Ground-state bootstrap of a Kerr oscillator with one-, two- and three-photon driving

A bosonic mode a has, with no cut-off on the number of quanta,
  H = a†²a² + a†a + 0.5(a† + a) + 3(a†² + a²) − 0.5(a†³ + a³).
Bound its lowest eigenvalue E₀ on both sides.

Bounds, including derived ones, are rounded outwards (lower ones down, upper ones up). Widths and growth factors come from the printed numbers.

Means are taken in a ground state, averaged over complex conjugation, so they are real. The equation of motion is
  [a, H] = 2a†a² − 1.5a†² + 6a† + a + 0.5
For y(m, n) = ⟨a†ᵐaⁿ⟩, stationarity is the recursion
  2(m − n) y(m + 1, n + 1) + 1.5n y(m + 2, n − 1) − 1.5m y(m − 1, n + 2) − 6n y(m + 1, n − 1) + (m − n)(m + n) y(m, n) + 6m y(m − 1, n + 1) + 1.5n(n − 1) y(m + 1, n − 2) − 0.5n y(m, n − 1) + 0.5m y(m − 1, n) − 1.5m(m − 1) y(m − 2, n + 1) − 3n(n − 1) y(m, n − 2) + 3m(m − 1) y(m − 2, n) + 0.5n(n − 2)(n − 1) y(m, n − 3) − 0.5m(m − 2)(m − 1) y(m − 3, n) = 0
Some of its first cases, as ⟨[O, H]⟩ = 0, are
  O = a: 2⟨a†a²⟩ − 1.5⟨a²⟩ + 7⟨a⟩ + 0.5 = 0
  O = a²: 4⟨a†a³⟩ − 3⟨a†a²⟩ + 4⟨a²⟩ + 12⟨a†a⟩ − 2⟨a⟩ + 6 = 0
  O = a†a²: 2⟨a†²a³⟩ + 1.5⟨a⁴⟩ − 3⟨a†a³⟩ − 6⟨a³⟩ + 15⟨a†a²⟩ − 3.5⟨a²⟩ + ⟨a†a⟩ + 6⟨a⟩ = 0
  O = a³: 6⟨a†a⁴⟩ − 4.5⟨a†²a²⟩ + 9⟨a³⟩ + 18⟨a†a²⟩ + 1.5⟨a²⟩ − 9⟨a†a⟩ + 18⟨a⟩ − 3 = 0
No operator lowers the ground energy, so ⟨O†[H, O]⟩ ≥ 0:
  O = a: −2⟨a†²a²⟩ + 1.5⟨a³⟩ − 6⟨a²⟩ − ⟨a†a⟩ − 0.5⟨a⟩ ≥ 0
  O = a†: 2⟨a†²a²⟩ − 1.5⟨a³⟩ + 6⟨a²⟩ + 5⟨a†a⟩ + 0.5⟨a⟩ + 1 ≥ 0
  O = a†a: 4.5⟨a³⟩ − 12⟨a²⟩ − 0.5⟨a⟩ ≥ 0
  O = a²: −4⟨a†³a³⟩ + 3⟨a†a⁴⟩ − 12⟨a†a³⟩ − 4⟨a†²a²⟩ + 3⟨a³⟩ − ⟨a†a²⟩ − 6⟨a²⟩ ≥ 0
  O = a†²: 4⟨a†³a³⟩ − 3⟨a†a⁴⟩ + 12⟨a†a³⟩ + 28⟨a†²a²⟩ − 9⟨a³⟩ + ⟨a†a²⟩ + 30⟨a²⟩ + 40⟨a†a⟩ + 2⟨a⟩ + 8 ≥ 0

For a short certificate, H equals −8.75 + v†Gv, where the positive pivots of G's Gaussian elimination show that it is a sum of squares:
  v = (a², a†a, a, a†, 1), G = [0.98119, 0, 0.1838, −0.5, 2.616; 0, 0.01881, −0.10005, −0.08375, −0.1398; 0.1838, −0.10005, 0.60489, 0.384, 1.266; −0.5, −0.08375, 0.384, 0.6559, −0.68225; 2.616, −0.1398, 1.266, −0.68225, 8.0941], pivots ≈ 0.98, 0.019, 0.038, 0.0011, 0.052
So E₀ ≥ −8.75.

By themselves, squares O†O with O above degree 2 add nothing, since their leading terms can't cancel. They count in the rows that impose both ⟨O†O⟩ ≥ 0 and ⟨O†[H, O]⟩ ≥ 0. The table has the least and greatest ⟨H⟩ that the constraints allow, for all O up to a degree, from exactly checked semidefinite duals. The width between them is relative to 0.223, the best upper bound's gain over the best coherent state, whose energy is about −7.860.

constraints | free moments | lower | upper | width | seconds
squares only | 8 | −8.641 | none | — | 0.01
both, degree 2 | 8 | −8.641 | −4.545 | 18 | 0.03
both, degree 3 | 11 | −8.104 | −7.957 | 0.66 | 0.05
both, degree 4 | 14 | −8.082632 | −8.044 | 0.17 | 0.09
both, degree 5 | 17 | −8.082613955 | −8.0771 | 0.025 | 0.2
both, degree 6 | 20 | −8.082613955 | −8.082613954 | 4.5×10⁻⁹ | 0.4

A trial state with 70 oscillator states gives E₀ ≤ −8.082613954. With constraints left out at degree 5, and a looser tolerance that alone can cost up to 3×10⁻⁹, each bound's distance from the opposite end of the best interval, [−8.082613955, −8.082613954], grows by the factor in brackets:

restriction | lower | upper
O above degree 2 only annihilates | −8.139 (×5.6×10⁷) | −7.992 (×16)
O above degree 2 has at most one creation operator | −8.0837 (×1.1×10⁶) | −8.043 (×7.2)
⟨O†[H, O]⟩ ≥ 0 only to degree 4, stationarity kept | −8.082613971 (×17) | −8.046 (×6.6)
⟨O†O⟩ only to degree 4 | −8.082614000 (×46) | −8.051 (×5.7)

With ⟨H⟩ at most the trial state's energy, the constraints bound other means, beside uncertified values.

mean of | certified at degree 5 | an optimum with squares only
a†a | [2.89358, 2.89359] | 2.77
a†²a² | [9.21798, 9.21799] | 9.51
a† + a | [−0.68941, −0.68940] | −0.88
a†² + a² | [−5.49245, −5.49244] | −5.61

The best coherent state, rounded to a = −0.4 + 1.7i, gives E₀ ≤ −7.831. The ratio ⟨a†²a²⟩/⟨a†a⟩² is in [1.1009, 1.1010], so the quanta are bunched. The variance of a + a† is in [0.8194, 0.8195], below the vacuum's 1.